How strongly is ⁴⁰Ca–⁸⁴Kr bound?

Let ρ = r/(5.2 Å) > 0 be the scaled separation in ⁴⁰Ca–⁸⁴Kr, and u = 1/ρ. At rotational quantum number J, in cm⁻¹,

H = −B d²/dρ² + BJ(J + 1)u² + V, B = 0.02303, V = −119.2u⁶ − 97.5u⁸ + 140.8u¹⁰.

B belongs to the reduced mass 27.07 daltons. V was fitted to counterpoise-corrected CCSD(T) energies in a diffuse triple-zeta basis from 4.4 to 11.6 Å (rms error 5% of the depth), so its coefficients are not the true long-range constants. The rounded numbers define H, whose continuum starts at 0.

Bound the lowest energy E at J = 0, and find the highest J at which H has a negative eigenvalue. All claims are about this model, not about experiment.

Bounds, including the tabulated min U and any figure marked "at least" or "at most", are rounded outwards (lower ones down, upper ones up). The percentages below come from the printed numbers.

V is lowest at u = 1.0206 (r = 5.095 Å), so E ≥ −76.842. The harmonic quantum there is 15.60. For any W(u), H = B(−d/dρ + W)(d/dρ + W) + U at J = 0, with U = V − 0.02303(W² + u² dW/du), so E ≥ min U. The wall 140.8u¹⁰ keeps U bounded below only if W has degree at most 5, with a top coefficient of at most 78.2 in size. With a constant and one power, the bounds and their slack (the distance to the best upper bound below, −69.268768) are:

W | min U | slack/zero-point energy (7.57)
57 − 56u | −75.5 | 82%
56 − 55u² | −74.2 | 65%
56 − 54u³ | −72.9 | 48%
55.7 − 53u⁴ | −71.6 | 31%
55.2 − 52.5u⁵ | −70.21 | 12%

The best of these has U ≈ −70.1733 + 133.4819u⁵ − 113.1546u⁶ − 97.5000u⁸ + 77.3236u¹⁰, with minima −70.173 at u = 0 and −70.209 at u = 1.02. Each row below adds the power for which the search found the highest bound (the time is for its last solution alone):

added | W | min U | slack | time
u³ | 50.86764 + 29.1892u³ − 76.9825u⁵ | −69.2706 | 0.024% | 400 ms
u | 53.5381 − 4.9069u + 32.3355u³ − 77.89204u⁵ | −69.2701 | 0.018% | 300 ms
u⁴ | 54.82067 − 7.52295u + 35.3088u³ − 1.89032u⁴ − 77.64152u⁵ | −69.2699 | 0.015% | 100 ms
u² | −53.92237 + 556.7763u − 1154.0358u² + 1199.61657u³ − 581.85408u⁴ + 36.49416u⁵ | −69.268819 | 0.00067% | 200 ms

From above, ρ^320 exp(−322.1ρ) has ⟨uⁿ⟩ = 644.2ⁿ(640 − n)!/640!. Its kinetic energy is 3.7392 and ⟨V⟩ = −126.9196 − 107.3509 + 161.3239, so E ≤ −69.207. With the same exponential, Ritz's method gives −69.26786 with ρ^319 to ρ^322 and −69.268768 with ρ^317 to ρ^326. The dissociation energy of ⁴⁰Ca–⁸⁴Kr thus lies in [69.268768, 69.268819] cm⁻¹, at least 90.1% of the well's depth. The harmonic level, min V plus half the quantum or −69.042, is too high by at least 0.22.

Rotation unbinds the pair once 0.02303J(J + 1) + U/u² ≥ 0 everywhere. With W = 0, V/u² ≥ −76.529, which rules out J ≥ 58. With W = 55.1u − 62.5u⁵,

U/u² ≈ −71.1883 + 46.6160u⁴ − 97.5000u⁶ + 50.8391u⁸ ≥ −71.3089,

and 0.02303·56·57 = 73.51176 rules out J ≥ 56. At J = 55, 60 powers of ρ give an energy of at most −0.0216. So the last bound rotational level of ⁴⁰Ca–⁸⁴Kr has J = 55.

Gaps and ratios use the printed bounds unless stated. Intermediate decimals and uncertified values are each rounded from full precision, but the harmonic level uses the printed min V and quantum. The final lower bound is that of the W with 6 adjustable terms.